Temple and Schur bounds for Ni₃Fe as a centred triangle

Site 1 is Fe³⁺ (s = 5/2); sites 2, 3, 4 are Ni²⁺ (s = 1). H = Σ J Sᵢ·Sⱼ over 6 bonds (model values, cm⁻¹):
J = 40 on 1–4
J = 36 on 1–3
J = 35 on 1–2
J = −9 on 3–4
J = −8 on 2–3, 2–4
Bound E(S), the lowest energy of total spin S, and find the ground state's spin.

Bounds are rounded outwards (lower ones down, upper ones up), and the squared elements w and the terms of Schur's sum are rounded up. Errors and differences come from the printed numbers.

With S(…) summing spins, H is H₀ = −9 S₃·S₄ − 8 S₂·S(3,4) + 36 S₁·S(2,3,4) plus V = −S₁·S₂ + 4 S₁·S₄. If S(3,4) and S(2,3,4) have spins a and b, H₀ has Kambe's levels ε = −0.5 a(a+1) − 22 b(b+1) + 18 S(S+1) − 131.5. Piece by piece,
  −S₁·S₂ ≥ −(5/2)×1 = −2.5
  4 S₁·S₄ ≥ −4×1×(5/2 + 1) = −14
So V ≥ −2.5 − 14 = −16.5.

By Weyl, a sector's nth level is at least its nth ε − 16.5; ρ is this bound for n = 2. Its first Kambe state has ⟨H⟩ = η ≥ E, where each bond of V adds J × projection factors × the dot product of the groups it joins. V's squared elements w to other states follow from 6j symbols, and only nonzero ones are listed. Temple gives E ≥ η − Σw/(ρ − η) if η < ρ. The Schur complement gives E ≥ L if L < ρ and Σ w/(ε − 16.5 − L) ≤ η − L.

S = 1/2, 3 multiplets: (a, b) = (2, 3) at ε = −385, (2, 2) at −253, (1, 2) at −251.
  η = −385 − 1×(1/3)×(−10) + 4×(1/3)×(−10) = −395, and ρ = −269.5.
  To (2, 2) at −253: w = (−2×1 − 4)²×7/72 = 3.5
  To (1, 2) at −251: w = 4²×7/24 < 4.667
  Temple: E ≥ −395 − 8.167/125.5 ≥ −395.0651.
  Schur: L = −395.0645 works, as 3.5/125.5645 + 4.667/127.5645 ≤ 0.02788 + 0.03659 = 0.06447 ≤ 0.0645.

S = 3/2, 6 multiplets: (a, b) = (2, 3) at ε = −331, (2, 2) at −199, (1, 2) at −197, (2, 1) at −111, …
  η = −331 − 1×(1/3)×(−17/2) + 4×(1/3)×(−17/2) = −339.5, and ρ = −215.5.
  To (2, 2) at −199: w = (−2×1 − 4)²×16/45 = 12.8
  To (1, 2) at −197: w = 4²×16/15 < 17.07
  Temple: E ≥ −339.5 − 29.87/124 ≥ −339.7409.
  Schur: L = −339.7383 works, as 12.8/124.2383 + 17.07/126.2383 ≤ 0.10303 + 0.13523 = 0.23826 ≤ 0.2383.

Diagonalization certifies −395.05809 ≤ E(1/2) ≤ −395.05808. Errors from that upper end, relative to η − E ≈ −395 + 395.05808 = 0.05808, with Schur and Ritz keeping the lowest Kambe states exactly:
  Weyl: ≥ −401.5 (11091%)
  Temple: ≥ −395.0651 (12%)
  1 state: ≥ −395.0645 (11%), ≤ −395 (100%)
  2 states: ≥ −395.0614 (5.7%), ≤ −395.0266 (54%)
Second-order perturbation theory, −395 − 3.5/132 − 4.667/134 ≈ −395.0613, is too low by 5.5% of η − E.

For other spins Weyl gives E(5/2) ≥ −257.5 from (2, 3), E(7/2) ≥ −131.5 from (2, 3), E(9/2) ≥ 30.5 from (2, 3), and no less for the rest. So S = 1/2 is lowest, by between −339.7383 + 395.05808 = 55.31978 and −339.5 + 395.05809 = 55.55809 cm⁻¹.